The best order of 5 unequal line charges in a linear harmonic trap

5 classical particles move on the x axis: 2 of kind A (charge q = 1, trap energy 0.5x²), 1 of kind B (charge q = 3, trap energy 1.5x²) and 2 of kind C (charge q = 3, trap energy 2x²). A pair at distance r adds −qq′ ln r. Find the order in the ground state, and enclose its energy E₀.

Bounds, including the cost of other orders, are rounded outwards (lower ones down, upper ones up), and the closest rival's energy down and its slack up. Percentages come from the printed bounds.

Clusters first. Write each trap energy as kx²/2. The k total 13, so Lagrange's identity bounds the trap energy below by Σ_pairs kk′r²/26, and each pair can be minimized alone.
pair | number | energy | best r | minimum
AA | 1 | (1/26)r² − ln r | 3.606 | −0.7825
AB | 2 | (3/26)r² − 3 ln r | 3.606 | −2.3474
AC | 4 | (2/13)r² − 3 ln r | 3.122 | −1.9159
BC | 2 | (6/13)r² − 9 ln r | 3.122 | −5.7477
CC | 1 | (8/13)r² − 9 ln r | 2.704 | −4.4531
So E₀ ≥ −29.09. The sum of a triple's three such pair energies has the minimum (certified as below) ABA −4.922 (×1), ACA −4.284 (×2), ACB −9.220 (×4), ACC −7.281 (×2), BCC −13.430 (×1). Each pair lies in 3 triples, and dividing the total by 3 gives E₀ ≥ −26.13. The 5 clusters of 4, divided by 3, give −23.74.

In a fixed order each pair energy is convex in x′ − x, so it lies above its tangent at trial positions, a constant force qq′/r. The particles then decouple. With G the net force on one from the others, minimizing kx²/2 − Gx gives E ≥ E_trial − Σ (kx − G)²/(2k) for that whole order. Take AACCB at −3.5, −2.5, −1.1, 0.6, 2.6. For each later particle, a row gives the distance, the pair energy and the force on that particle.
A₁ | 1, 0, 1 | 2.4, −2.626, 1.25 | 4.1, −4.233, 0.732 | 6.1, −5.425, 0.492
A₂ | 1.4, −1.009, 2.143 | 3.1, −3.394, 0.968 | 5.1, −4.888, 0.588
C₃ | 1.7, −4.776, 5.294 | 3.7, −11.775, 2.432
C₄ | 2, −6.238, 4.5
particle | G | kx | slack
A₁ | −3.474 | −3.5 | 0.00034
A₂ | −2.699 | −2.5 | 0.020
C₃ | −4.333 | −4.4 | 0.00056
C₄ | 2.494 | 2.4 | 0.0011
B₅ | 8.012 | 7.8 | 0.0075
The rows' pair energies sum to −12.284 − 9.291 − 16.551 − 6.238, and the trap adds 22.530. The minimum for AACCB is therefore in [−21.864, −21.834].

trial for AACCB | lower | upper | gap/(Σ_pairs qq′)
equal spacing 1.5 from −3.8, matched to the equilibrium | −24.4 | −20.4 | 8.7%
equilibrium rounded to 0.1 | −21.864 | −21.834 | 0.065%
equilibrium rounded to 0.01 | −21.84512 | −21.84466 | 0.0010%
equilibrium rounded to 0.001 | −21.8447770 | −21.8447737 | 7.2×10⁻⁶%
Here Σ_pairs qq′ = 46. Measured from the final upper bound, the cluster bounds leave 16%, 9.3% and 4.1%.

The closest rival, ABCCA, taken at −3.5, −2, −0.1, 1.6, 3.3, has the unbalanced forces −0.118, 0.197, −0.157, 0.218, 0.06, so it can't go below its energy less its slack, −21.330 − 0.025 = −21.355. Certifying all 16 orders (up to reflection) at their equilibria, in interval arithmetic, took 0.03 s.
rank | order | spacings | E, at least
1 | AACCB | 0.96, 1.45, 1.71, 2.02 | −21.8447749
2 | ABCCA | 1.55, 1.88, 1.73, 1.71 | −21.339
3 | ACCAB | 1.71, 1.72, 1.28, 1.36 | −21.071
4 | ACACB | 1.69, 1.16, 1.18, 2.01 | −20.77
5 | AABCC | 0.93, 1.35, 1.78, 1.77 | −19.70
6 | ACBCA | 1.70, 1.70, 1.70, 1.70 | −19.67
7 | ABCAC | 1.55, 1.86, 1.22, 1.17 | −19.65
8 | ABACC | 1.53, 1.27, 1.21, 1.76 | −19.57
9 | BACAC | 1.36, 1.27, 1.21, 1.16 | −19.38
10 | BAACC | 1.31, 0.73, 1.18, 1.75 | −19.26
11 | AACBC | 0.95, 1.45, 1.71, 1.70 | −19.04
12 | BCAAC | 2.00, 1.15, 0.70, 1.12 | −19.02
13 | ACBAC | 1.69, 1.68, 1.19, 1.15 | −17.94
14 | ACABC | 1.68, 1.14, 1.19, 1.69 | −17.93
15 | CABAC | 1.14, 1.18, 1.18, 1.14 | −16.20
16 | CAABC | 1.11, 0.69, 1.16, 1.68 | −16.15
The first equilibrium's energy is at most −21.8447748. So −21.8447749 ≤ E₀ ≤ −21.8447748, and the ground state is AACCB. Any inequivalent order costs at least 0.50 more, about 1.1% of Σ_pairs qq′.